The C1–C7 spin correlation in p-xylylene from density matrices under an energy cap

p-Xylylene, C₈H₈, is the planar ring C(CH₂)–CH–CH–C(CH₂)–CH–CH, numbered 1 to 6 in that order, with C7 on C1 and C8 on C4. The ring atoms lie on a circle in the yz plane, with z pointing from its centre to C1 and numbers increasing from +z towards +y, and outside bonds are radial (120° angles within substituents). Its bonds, and their symmetric copies, are C1–C2 = 1.46, C2–C3 = 1.36, C1–C7 = 1.36 and C–H = 1.09 Å. Ĥ is the Coulomb Hamiltonian of 8 π electrons (48 more are frozen) in 8 orbitals: π₁² π₂² π₃² π₄² of Hartree–Fock (RHF) in cc-pVDZ, and the 4 virtual π combinations closest to the STO-3G space. Its rounded integrals define a finite-basis problem, not the continuum one. Energies are in mEh, with totals counted from E(RHF) = −307.572 Eh. The Fock levels are π₁ −508 (17% each on C1 and C4), π₂ −406 (25% each on C1 and C4), π₃ −363, π₄ −267 (27% each on C7 and C8), π₅ 145 (25% each on C7 and C8), π₆ 267, π₇ 329 (27% each on C1 and C4) and π₈ 476 (18% each on C1 and C4). Percentages are uncertified weights of orbitals on atoms and, below, of vectors in excitations i → a of the RHF determinant (only the largest are listed).

ψ is the lowest of 480 ¹Ag states (in D₂h), and A is the C1–C7 spin correlation, the scalar product of the π spins on the two atoms, averaged over its D₂h images. Operators are projected on these states. Atomic orbitals are the valence STO-3G functions, projected on the active orbitals and Löwdin-orthogonalized. Enclose ⟨A⟩ in ψ by semidefinite programs over the 334 elements of the one- and two-electron density matrices, given the electron number N, the spin S and an upper bound U on the energy. Bounds are rounded outwards. Widths are taken from the printed bounds; other table entries, intermediate steps and diagnostics use unrounded values.

On the ¹Ag states, verified factorizations give A₋ = −0.75 ≤ A ≤ A₊ = 0.25. Every state has ⟨O†O⟩ ≥ 0 for O ~ aa (D), a†a† (Q) and a†a (G), and ⟨O†O + OO†⟩ ≥ 0 for aaa (T1) and a†aa (T2). For O ~ a†a that keep its spin and spatial symmetry, the eigenstate ψ also obeys 6 Brillouin equations ⟨[Ĥ, O]⟩ = 0 (B) and, being the lowest, stability, ⟨[O†, [Ĥ, O]]⟩ ≥ 0 (St). So ⟨A⟩ lies between the extremes of A over all density matrices that pass these tests and have ⟨Ĥ⟩ ≤ U; no gap is needed. With U = −101.81, from full CI, verified dual solutions give these intervals, whose widths are in units of 0.115, the distance from RHF's −0.296 to the uncertified true −0.411:
conditions | largest block | seconds | energy ≥ | ⟨A⟩ | width
D and occupations ≤ 2 | 14 | 0.25 | −2027 | [−2.74, 1.03] | 33
DQ | 14 | 0.31 | −942 | [−1.43, 0.51] | 17
DQG | 20 | 0.72 | −115 | [−0.49, −0.31] | 1.6
DQG + B | 20 | 0.76 | −115 | [−0.48, −0.32] | 1.4
DQG + T1 + T2 | 144 | 20 | −102.18 | [−0.425, −0.395] | 0.26
DQG + T1 + T2 + B | 144 | 21 | −102.18 | [−0.423, −0.397] | 0.23

B removes 11% of the DQG width. It cannot raise the energy bound, since the relaxed set is closed under orbital rotations. T1 and T2 take the distance from that bound to U from 13.19 to 0.37, for which a square-root law predicts a width of 0.18×√(0.37/13.19) ≈ 0.030; it is 0.03. Keeping occupations between 0 and 2, DQG + B gives [−0.48, −0.30] without D, [−0.48, −0.31] without Q and [−1.41, 0.51] without G.

On states of this N and S, with the squares O†O sorted by O's spin, the DQG certificates read, with rounded multipliers, A + 0.49 ⪰ 0.00302(U − Ĥ) + squares, whose mean in ψ includes 40% from singlet G, 38% from triplet G and 11% from singlet D; and −0.31 − A ⪰ 0.00409(U − Ĥ) + squares, whose mean in ψ includes 33% from singlet G, 24% from triplet G and 15% from singlet Q. DQG's extreme one-electron density matrices (uncertified) differ most in:
element | at the minimum | in ψ | at the maximum
π₄–π₇ | 0.080 | 0.008 | −0.172
π₂–π₅ | 0.063 | 0.002 | −0.178
π₂–π₈ | 0.034 | 0.006 | −0.041
π₁–π₇ | 0.025 | 0.005 | −0.036
The minimum has |⟨[Ĥ, O]⟩| = 68 for the rotation of π₄ into π₇, and a violated doublet T2 condition, led by a†(π₂) a(π₂) a(π₅). The maximum has |⟨[Ĥ, O]⟩| = 69 for the rotation of π₄ into π₇, and a violated doublet T2 condition, led by a†(π₁) a(π₄) a(π₅).

Looser caps give these intervals, beside the extremes over genuine states under the same cap:
cap U | all ¹Ag states (uncertified) | DQG | DQG + B | DQG + B + St
none | – | [A₋, A₊] | [A₋, A₊] | [A₋, A₊]
0 (RHF) | [−0.61, −0.10] | [−0.62, −0.05] | [−0.60, −0.08] | [−0.60, −0.08]
−92.6 (CISD) | [−0.48, −0.33] | [−0.51, −0.27] | [−0.50, −0.29] | [−0.50, −0.29]
−101.81 (full CI) | [−0.4122, −0.4092] | [−0.49, −0.31] | [−0.48, −0.32] | [−0.48, −0.32]

The RHF value, −0.29603, is first excluded by DQG, and DQG + T1 + T2 + B proves that correlation in this space lowers ⟨A⟩ by 0.100 to 0.127. ⟨A⟩ is negative, as DQG is the first to prove. Since separable states of two orbitals cannot go below −1/4, these two are entangled.